Charge transfer with four strictly correlated electrons on 7 sites of a face-centred cubic lattice

A finite lattice model has four electrons, at most one per site. With coordinates in units of 1/√2, the sites are A (0,1,0), B (0,0,1), C (1,1,1), D (1,0,2), E (0,1,2), F (2,0,3), G (1,1,3). The Coulomb pair energy 60/r is rounded to w = 60, 42, 35, 30, 27, 23 at squared distances r² = 1, 2, 3, 4, 5, 7. For 0 ≤ x ≤ 0.7 the mean occupations are ρ = A 0.1 + x, B 0.4, C 0.3 + x, D 1 − x, E 0.6, F 0.6, G 1 − x. A plan is a mixture of configurations (lists of occupied sites) with these means, and V(x) is the least mean repulsion of any plan.

The pair energies are
   B  C  D  E  F  G
A 60 60 35 42 23 27
B    60 60 60 30 35
C       60 60 35 42
D          60 60 60
E             35 60
F                60

Lower bounds. For a potential u on the sites, let c be the least of repulsion minus summed u over the 35 configurations. Averaging over a plan gives V(x) ≥ c + Σ u_i ρ_i(x), a line of slope u_A + u_C − u_D − u_G. Each u below is optimal at the stated x, and a configuration that attains c is in brackets.
1. At x = 0, u = (0, 46, 58, 101, 76, 51, 83) has c = 284 − 260 = 24 (ADEG) and Σuρ = 296 − 126x, so V ≥ 320 − 126x.
2. At x = 0.7, u = (37, 62, 69, 62, 49, 0, 16) has c = 268 − 168 = 100 (ABCF) and Σuρ = 156.6 + 28x, so V ≥ 256.6 + 28x.
3. Lines 1 and 2 cross at x ≈ 0.41, where u = (0, 25, 55, 55, 55, 8, 37) has c = 284 − 147 = 137 (ACDG) and Σuρ = 156.3 − 37x, so V ≥ 293.3 − 37x.
4. Lines 1 and 3 cross at x = 0.3, where u = (0, 33, 55, 63, 55, 8, 37) has c = 284 − 155 = 129 (ACDG) and Σuρ = 167.5 − 45x, so V ≥ 296.5 − 45x.
5. Lines 2 and 3 cross at x ≈ 0.56, where u = (15, 40, 47, 47, 47, 0, 29) has c = 277 − 131 = 146 (ABDG) and Σuρ = 135.8 − 14x, so V ≥ 281.8 − 14x.
6. Lines 1 and 4 cross at x ≈ 0.29, where u = (0, 43, 55, 98, 65, 43, 72) has c = 255 − 206 = 49 (ADEF) and Σuρ = 268.5 − 115x, so V ≥ 317.5 − 115x.
7. Lines 1 and 6 cross at x ≈ 0.23, where u = (0, 51, 58, 101, 76, 46, 78) has c = 284 − 255 = 29 (ADEG) and Σuρ = 290 − 121x, so V ≥ 319 − 121x.

Upper bounds. At both ends, and wherever the highest line changes, a plan attains it:
x = 0: 0.4 BDFG + 0.3 CDEG + 0.2 DEFG + 0.1 ADEG costs 0.4·305 + 0.3·342 + 0.2·335 + 0.1·284 = 320.
Lines 1 and 7, x = 1/5 = 0.2: 0.3 ADEG + 0.2 BCFG + 0.2 BDFG + 0.2 CDEF + 0.1 CDEG costs 0.3·284 + 0.2·262 + 0.2·305 + 0.2·310 + 0.1·342 = 294.8.
Lines 7 and 6, x = 1.5/6 = 0.25: 0.35 ADEG + 0.25 BCFG + 0.25 CDEF + 0.1 BDFG + 0.05 BCDG costs 0.35·284 + 0.25·262 + 0.25·310 + 0.1·305 + 0.05·317 = 288.75.
Lines 6 and 4, x = 21/70 = 0.3: 0.3 ADEG + 0.3 BCFG + 0.2 CDEF + 0.1 ADEF + 0.1 BCDG costs 0.3·284 + 0.3·262 + 0.2·310 + 0.1·255 + 0.1·317 = 283.
Lines 4 and 3, x = 3.2/8 = 0.4: 0.2 ACDG + 0.2 ADEG + 0.2 BCEF + 0.2 BCFG + 0.1 ADEF + 0.1 CDEF costs 0.2·284 + 0.2·284 + 0.2·280 + 0.2·262 + 0.1·255 + 0.1·310 = 278.5.
Lines 3 and 5, x = 11.5/23 = 0.5: 0.3 ACDG + 0.3 BCEF + 0.1 ACEF + 0.1 ADEF + 0.1 ADEG + 0.1 BCFG costs 0.3·284 + 0.3·280 + 0.1·255 + 0.1·255 + 0.1·284 + 0.1·262 = 274.8.
Lines 5 and 2, x = 25.2/42 = 0.6: 0.3 ACDG + 0.3 ACEF + 0.3 BCEF + 0.1 ABDG costs 0.3·284 + 0.3·255 + 0.3·280 + 0.1·277 = 273.4.
x = 0.7: 0.3 ACEF + 0.2 ACDG + 0.2 BCEF + 0.1 ABCF + 0.1 ABCG + 0.1 ACDE costs 0.3·255 + 0.2·284 + 0.2·280 + 0.1·268 + 0.1·284 + 0.1·317 = 276.2.
Mixing neighbouring plans attains it in between, so V is exact throughout. Its greatest sag below its end-to-end chord is 18.23, and relative to that the largest gap was 55% with 2 lines, 8.2% with 3 or 4, 3.8% with 5 and 0.75% with 6.

At a kink two potentials are optimal, so their difference stops a combination of counts n from fluctuating:
x | slope | in every optimal plan
0.2 | −126 → −121 | n(B) − n(FG) = −1
0.25 | −121 → −115 | 3n(A) − 3n(G) − 5n(B) − 8n(E) = −8
0.3 | −115 → −45 | 7n(AC) + 5n(BE) = 12
0.4 | −45 → −37 | n(BD) = 1
0.5 | −37 → −14 | n(AB) = 1
0.6 | −14 → 28 | 35n(G) + 22n(F) + 20n(E) + 7n(D) = 42, and also n(DE) = 1
For any bias b between −115 and −45, V(x) − bx is least at x = 0.3.